Lower bounds from smaller clusters, for charges (−1, +3, +1, −3) of masses (10, 1, 1, 1)

Four point charges move in continuous three-dimensional space, with H = Σ pᵢ²/2mᵢ + Σᵢ<ⱼ qᵢqⱼ/rᵢⱼ and ħ = 1. Particles 1 to 4 have charges −1, +3, +1, −3 and masses 10, 1, 1, 1. E is the bottom of the spectrum, at zero total momentum. Labels such as 12 name groups of particles. Bound E by splitting H.

Bounds are rounded outwards (lower ones down, upper ones up). Gaps, and percentages of them, come from the printed numbers.

If H is split into pieces, E is at least the sum of their ground energies. An attraction −g/r with kinetic energy νk²/2, where the momentum k is conjugate to the separation, has the ground energy −g²/(2ν). An isolated pair has ν = 1/mᵢ + 1/mⱼ:
attracting pairs | g | ν | energy alone
12 | 3 | 1.1 | −45/11
13 | 1 | 1.1 | −5/11
24 | 9 | 2 | −20.25
34 | 3 | 2 | −2.25

Drop the repulsions (14, 23) and divide each particle's kinetic energy equally among its attractions. Rounded down, the pairs get ν₁₂ = ν₁₃ = 0.55; ν₂₄ = ν₃₄ = 1, so E ≥ −½[9/0.55 + 1/0.55 + 81/1 + 9/1] ≥ −54.091. Better, particle 1 gives all to 12; 2 gives 0.43 to 12 and 0.57 to 24; 3 gives 0.25 to 13 and 0.75 to 34; 4 gives all to 24. Then ν₁₂ = 0.53; ν₁₃ = 0.25; ν₂₄ = 1.57; ν₃₄ = 0.75, and E ≥ −½[9/0.53 + 1/0.25 + 81/1.57 + 9/0.75] ≥ −42.287.

At zero total momentum p₁ can be eliminated, and any combination Σcₙpₙ with cⱼ − cᵢ = 1 (and c₁ = 0) is conjugate to the separation of i and j. A semidefinite program picks
k₁₂ = p₂ + 0.329p₃ + 0.69p₄, ν₁₂ = 0.737
k₁₃ = 0.142p₂ + p₃ + 0.173p₄, ν₁₃ = 0.373
k₂₄ = −0.417p₂ + 0.096p₃ + 0.583p₄, ν₂₄ = 1.904
k₃₄ = 0.137p₂ − 0.725p₃ + 0.275p₄, ν₃₄ = 1.195
To three decimals, Σνk² is 1.098p₂² + 1.098p₃² + 1.1p₄² + 0.201p₂·p₃ + 0.2p₂·p₄ + 0.2p₃·p₄, and twice the kinetic energy is 1.1p₂² + 1.1p₃² + 1.1p₄² + 0.2p₂·p₃ + 0.2p₂·p₄ + 0.2p₃·p₄. Unrounded, the latter minus the former is positive semidefinite. So E ≥ −½[9/0.737 + 1/0.373 + 81/1.904 + 9/1.195] ≥ −32.484.

A triple can also keep part of a repulsion. Each takes a positive part of the kinetic form, which fixes its three ν (rounded here, with their shares of the isolated values; the rest of each is spent in triples that lack that pair). Its energy is at least inf (hφ)/φ for its Hamiltonian h and any φ > 0 (Barta). Here log φ is a polynomial of 255 terms in compactified distances, and Bernstein expansions verify the infimum. With optimized shares:
123: potential −0.04/r₁₃, with ν₁₂ = 0.00086 (0.078%), ν₁₃ = 0.04336 (3.9%), ν₂₃ = 0.03199 (1.6%). With one attraction only, the hydrogenic formula in the unrounded ν puts it above −0.0185.
124: potential −3/r₁₂ − 4.95/r₂₄ + 3/r₁₄, with ν₁₂ = 0.8996 (82%), ν₂₄ = 1.1000 (55%), ν₁₄ = 0.3179 (29%). Its pair 24 alone would have −11.14, and the triple is above −11.1677.
134: potential −0.96/r₁₃, with ν₁₃ = 1.041 (95%), ν₃₄ = 0.766 (38%), ν₁₄ = 0.021 (1.9%). With one attraction only, the hydrogenic formula in the unrounded ν puts it above −0.4428.
234: potential −4.05/r₂₄ − 3/r₃₄ + 3/r₂₃, with ν₂₄ = 0.9000 (45%), ν₃₄ = 0.9217 (46%), ν₂₃ = 0.2695 (13%). Its pair 24 alone would have −9.113, and the triple is above −9.1424.
So E ≥ −0.0185 − 11.1677 − 0.4428 − 9.1424 ≥ −20.772.

From above, the separately calculated fragments 13 + 24 give E ≤ −20.704, which 200 correlated Gaussians don't improve. Relative to that energy:
pieces | E ≥ | gap | seconds
pairs, equal shares | −54.091 | 161% | –
pairs, tuned shares | −42.287 | 104% | –
pairs, mixed momenta | −32.484 | 57% | 0.02
triples | −20.772 | 0.33% | 39
Thus −20.772 ≤ E ≤ −20.704, from the row for triples. Triples close 99% of the gap that pairs leave.

The rest is uncertified. The triples' own trial energies add up to −20.713, so up to about 87% of their gap comes from bounding them, and the rest from the splitting. With the repulsions dropped, the best triples would give about −31.9. The last column is the loss, relative to |E|, of the best splitting without that triple and its copies.
triple | loss without it
123 | under 0.5%
124 | 29%
134 | under 0.5%
234 | 14%